Sharing out the kinetic energy in He₂H₆⁹⁺ as a staggered trigonal dumbbell

Nucleus 1 (charge 2) is at (0,0,0.48); nucleus 2 (charge 2) is at (0,0,−0.48); nuclei 3–5 (charge 1) are at height z = 0.96, 0.48 from the z axis, at azimuths 0°, 120° and 240°; nuclei 6–8 (charge 1) are at height z = −0.96, 0.48 from the z axis, at azimuths 60°, 180° and 300°. They are held fixed. An electron in ℝ³, at distances r₁, …, r₈ from them, has H = −½Δ − 2/r₁ − 2/r₂ − 1/r₃ − … − 1/r₈ in atomic units. How well do fragments of fewer than 8 nuclei bound its ground energy E from below?

Bounds are rounded outwards (lower ones down, upper ones up). Gaps, and the percentages of them closed, come from the printed bounds.

The point group D₃d makes the sites within {1,2} and {3–8} equivalent. The distances are
site | to 1 | to 2 | to 3 | to 4 | to 5 | to 6 | to 7 | to 8
1 | 0 | 0.96 | 0.679 | 0.679 | 0.679 | 1.52 | 1.52 | 1.52
3 | 0.679 | 1.52 | 0 | 0.831 | 0.831 | 1.98 | 2.15 | 1.98

If H is an average of Hamiltonians with charges on fewer sites, E is at least the average of their ground energies, since H's ground state is a trial state for each of these fragments. If each fragment's weight is shared among its images under D₃d, it's enough to match the total charges 4 on {1,2} and 6 on {3–8}. Single atoms do best with charge 10 each and the weights 2/5 and 3/5, which gives E ≥ −50. For more sites, a search with linear programs picks weights, and charges in steps of 0.5. Beyond pairs it skips some sets of sites, favouring the most spread out. Pairs are certified in spheroidal coordinates, larger fragments by Birman–Schwinger.

With nearest-neighbour pairs:
−½Δ − 4/r₁ − 6/r₃ (sites 0.679 apart) ≥ −24.12, weight 1
Its images average to H, so E ≥ −24.12.

With all pairs:
−½Δ − 5/r₁ − 5/r₆ (sites 1.52 apart) ≥ −15.89, weight 4/5
−½Δ − 5/r₃ − 5/r₇ (sites 2.15 apart) ≥ −14.84, weight 1/5
The charges add up: (4/5)(5) = 4 on {1,2}; (4/5)(5) + (1/5)(10) = 6 on {3–8}. So E ≥ −(4/5)(15.89) − (1/5)(14.84) ≥ −15.68.

With triples:
−½Δ − 3/r₁ − 4/r₂ − 3.5/r₃ (sites 0.96, 0.679, 1.52 apart) ≥ −14.77, weight 1/18
−½Δ − 3.5/r₁ − 2.5/r₆ − 3/r₇ (sites 1.52, 1.52, 0.831 apart) ≥ −10.47, weight 1/3
−½Δ − 4/r₁ − 3/r₆ − 3.5/r₇ ≥ −13.07, weight 11/18
The charges add up: (1/18)(7) + (1/3)(3.5) + (11/18)(4) = 4 on {1,2}; (1/18)(3.5) + (1/3)(5.5) + (11/18)(6.5) = 6 on {3–8}. So E ≥ −(1/18)(14.77) − (1/3)(10.47) − (11/18)(13.07) ≥ −12.30.

With quadruples:
−½Δ − 2.5/r₁ − 2.5/r₂ − 2.5/r₃ − 2.5/r₇ (sites 0.96, 0.679, 1.52, 1.52, 0.679, 2.15 apart) ≥ −11.61, weight 3/5
−½Δ − 2.5/r₁ − 2/r₃ − 2.5/r₆ − 2.5/r₇ (sites 0.679, 1.52, 1.52, 1.98, 2.15, 0.831 apart) ≥ −9.74, weight 1/5
−½Δ − 2.5/r₁ − 2.5/r₃ − 2.5/r₆ − 3/r₇ ≥ −11.06, weight 1/5
The charges add up: (3/5)(5) + (1/5)(2.5) + (1/5)(2.5) = 4 on {1,2}; (3/5)(5) + (1/5)(7) + (1/5)(8) = 6 on {3–8}. So E ≥ −(3/5)(11.61) − (1/5)(9.74) − (1/5)(11.06) ≥ −11.13.

All 8 nuclei together, with 16 Sturmian shells each, give −10.4648 ≤ E ≤ −10.4565 in 1.7 s. Gaps are measured from −10.4565.
fragments | site sets tried | lower | gap/(−E) | previous gap closed | added time
atoms | 2 | −50 | 378% | – | –
nearest-neighbour pairs | 1 | −24.12 | 131% | 65% | 0.3 s
all pairs | 6 | −15.68 | 50% | 62% | 0.4 s
triples | 6 | −12.30 | 18% | 65% | 11 s
quadruples | 8 | −11.13 | 6.4% | 63% | 20 s

By weight, the chosen pairs are 1.65 apart, against 1.34 over all 28 pairs. Searching again without one pair and its equivalents takes −15.68 to −16.27 for {1,6} and −15.73 for {3,7}. The pair bound lets each fragment choose its own state, with these uncertified moments:
state | ⟨−½Δ⟩ | ⟨1/r⟩ at 1,2 | ⟨1/r⟩ at 3–8
{1,6}, charges 5, 5 | 12.1 | 2.79 | 2.79
{3,7}, charges 5, 5 | 12.4 | – | 2.73
all 8 | 3.0 | 1.82 | 1.03
On average they pay 12.2 of kinetic energy for 27.9 of attraction, where the real state pays 3.0 for 13.5.

The nuclei repel by at least 41.39, so the −24.12 from nearest-neighbour pairs, unlike the atoms' bound, puts this geometry above −2, the energy of He⁺ and 7 distant bare nuclei.